A lower bound from overlapping impurity models for an acyclic C₁₄H₁₆ non-Kekulé diradical in the Hubbard model

The molecule is C₁₄H₁₆, with the SMILES [CH2]C(=C)C=C(C=C([CH2])C=C)C(=C)C=C. Its 14 carbons, numbered in that order, have one π orbital each, and the 13 bonds are 1–2–3, 4–5–6–7–8, 9–10, 11–12, 13–14, 2–4, 5–11, 7–9 and 11–13. The Hamiltonian is H = −t Σ hᵢⱼ + U Σ nᵢ↑nᵢ↓, where hᵢⱼ = Σσ (c†ᵢσ cⱼσ + h.c.) hops along a bond. Here t = 1 and U = 3, so energies are in units of t.

We bound E₀, the lowest energy of this finite lattice model with 14 π electrons, by writing H as small impurity models plus free electrons.

Bounds are rounded outwards (lower ones down, upper ones up). Gaps and their percentages come from the printed numbers.

The Hückel levels are ±2.223, ±1.811, ±1.689, ±1.078, ±0.709, ±0.509 and 0 (twice), so 14 free electrons leave an open shell, with two in the two orbitals at 0. The best determinant found, with Sᶻ = 1, gives −7.546 and a matrix-product state of bond dimension 320 gives E₀ ≤ −8.778. The difference, 1.232, serves as the correlation energy.

Let P be the spin-summed density matrix of free electrons at a temperature τ. For τ = 0.7, the best of seven tried for single atoms, the chemical potential is 0.00 and the occupations, each rounded from its full value, are 1.92, 1.86, 1.84, 1.65, 1.47, 1.35, 1.00 (×2), 0.65, 0.53, 0.35, 0.16, 0.14 and 0.08. In P, atom i is tied to just one other orbital, its bath fᵢ ∝ Σ Pᵢⱼcⱼ over j ≠ i. Since 3n↑n↓ = 1.5(n − 1)² + 1.5(n − 1), we take from H, for each atom, the two-orbital piece 1.5(nᵢ − 1)² − vΣσ(c†ᵢσfᵢσ + h.c.), with fᵢ normalized. What remains has no interaction, and the lowest energies of all the parts add up to a lower bound, although the fᵢ overlap. A piece's lowest energy is 0.75 − √(0.5625 + 4v²). Below, fᵢ is row i of 100P, rounded and without its smallest entries, for the first of the equivalent atoms; v is tuned; and the slack is the piece's mean in the symmetry-averaged trial state less its bound.

atoms | fᵢ ∝ | v | energy ≥ | slack
1, 3 | 49c₂ − 5c₅ | 0.31 | −0.2231 | 0.112
2 | 49c₁ + 49c₃ + 44c₄ − 4c₆ − 4c₁₁ | 0.98 | −1.3486 | 0.122
4 | 46c₅ + 44c₂ − 5c₇ − 5c₁₂ − 4c₁₃ | 0.43 | −0.3911 | 0.153
5 | 46c₄ + 46c₆ + 41c₁₁ − 5c₁ − 5c₃ − 5c₈ − 5c₁₄ − 4c₉ | 0.72 | −0.8737 | 0.127
6 | 46c₅ + 45c₇ − 6c₁₀ − 5c₁₂ − 4c₂ − 4c₁₃ | 0.45 | −0.4216 | 0.149
7 | 50c₈ + 45c₆ + 44c₉ − 5c₄ − 4c₁₁ | 0.75 | −0.9271 | 0.121
8 | 50c₇ − 7c₁₀ − 5c₅ | 0.32 | −0.2360 | 0.089
9 | 56c₁₀ + 44c₇ − 4c₅ | 0.58 | −0.6314 | 0.073
10 | 56c₉ − 7c₈ − 6c₆ | 0.44 | −0.4063 | 0.032
11 | 51c₁₂ + 44c₁₃ + 41c₅ − 4c₂ − 4c₇ | 0.63 | −0.7164 | 0.114
12 | 51c₁₁ − 7c₁₄ − 5c₄ − 5c₆ | 0.39 | −0.3321 | 0.062
13 | 56c₁₄ + 44c₁₁ − 4c₄ − 4c₆ | 0.66 | −0.7682 | 0.078
14 | 56c₁₃ − 7c₁₂ − 5c₅ | 0.36 | −0.2897 | 0.041

The 14 pieces add up to at least −7.7884. H's one-body matrix less theirs has eigenvalues e = ±0.703, ±0.370, ±0.221, ±0.043, ±0.003, ±0.001 and 0 (twice), and the remainder is Σ e(n − 1) over those orbitals. With 14 electrons Σ e(n − 1) is at least −2.683, so E₀ ≥ −2.683 − 7.7884 = −10.4714. The 14 pieces' slacks add up to 1.385, which is 82% of the 1.6934 between this and the upper bound.

With P unrounded, τ sets how far the baths reach. A piece can also be a bond with its baths (orthogonalized to it and each other), any one-body terms and tuned shares of U. Each bound is found and verified in about 0.3 s for atoms and 1.9 s for bonds, and gaps are shares of the correlation energy.

τ | neighbours' share of Σ Pᵢⱼ², i ≠ j | E₀ ≥ from 14 atoms | gap | E₀ ≥ from 13 bonds | gap
0.1 | 90% | −11.086 | 187% | −9.528 | 61%
0.2 | 91% | −10.896 | 172% | −9.507 | 59%
0.3 | 94% | −10.682 | 155% | −9.461 | 55%
0.5 | 97% | −10.484 | 138% | −9.343 | 46%
0.7 | 99% | −10.472 | 138% | −9.266 | 40%
1 | 99.5% | −10.544 | 143% | −9.235 | 37%
2 | >99.9% | −10.707 | 157% | −9.316 | 44%

Without baths, the bounds and gaps are −16.040 (589%) for atoms, −13.113 (352%) for bonds, −10.778 (162%) for triples and −9.478 (57%) for connected sets of four. At best, −9.235 ≤ E₀ ≤ −8.778. At other U, the best of those temperatures give:

U | best determinant | E₀ ≤ | τ | E₀ ≥ from atoms | gap | τ | E₀ ≥ from bonds | gap
0.5 | −14.408 | −14.475 | 0.1 | −14.771 | 442% | 0.1 | −14.561 | 128%
1 | −12.798 | −13.059 | 0.2 | −13.683 | 239% | 0.1 | −13.258 | 76%
2 | −9.786 | −10.657 | 0.5 | −11.926 | 146% | 0.7 | −11.024 | 42%
4 | −6.008 | −7.340 | 1 | −9.238 | 142% | 1 | −7.843 | 38%
8 | −3.187 | −4.215 | 2 | −5.897 | 164% | 2 | −4.631 | 40%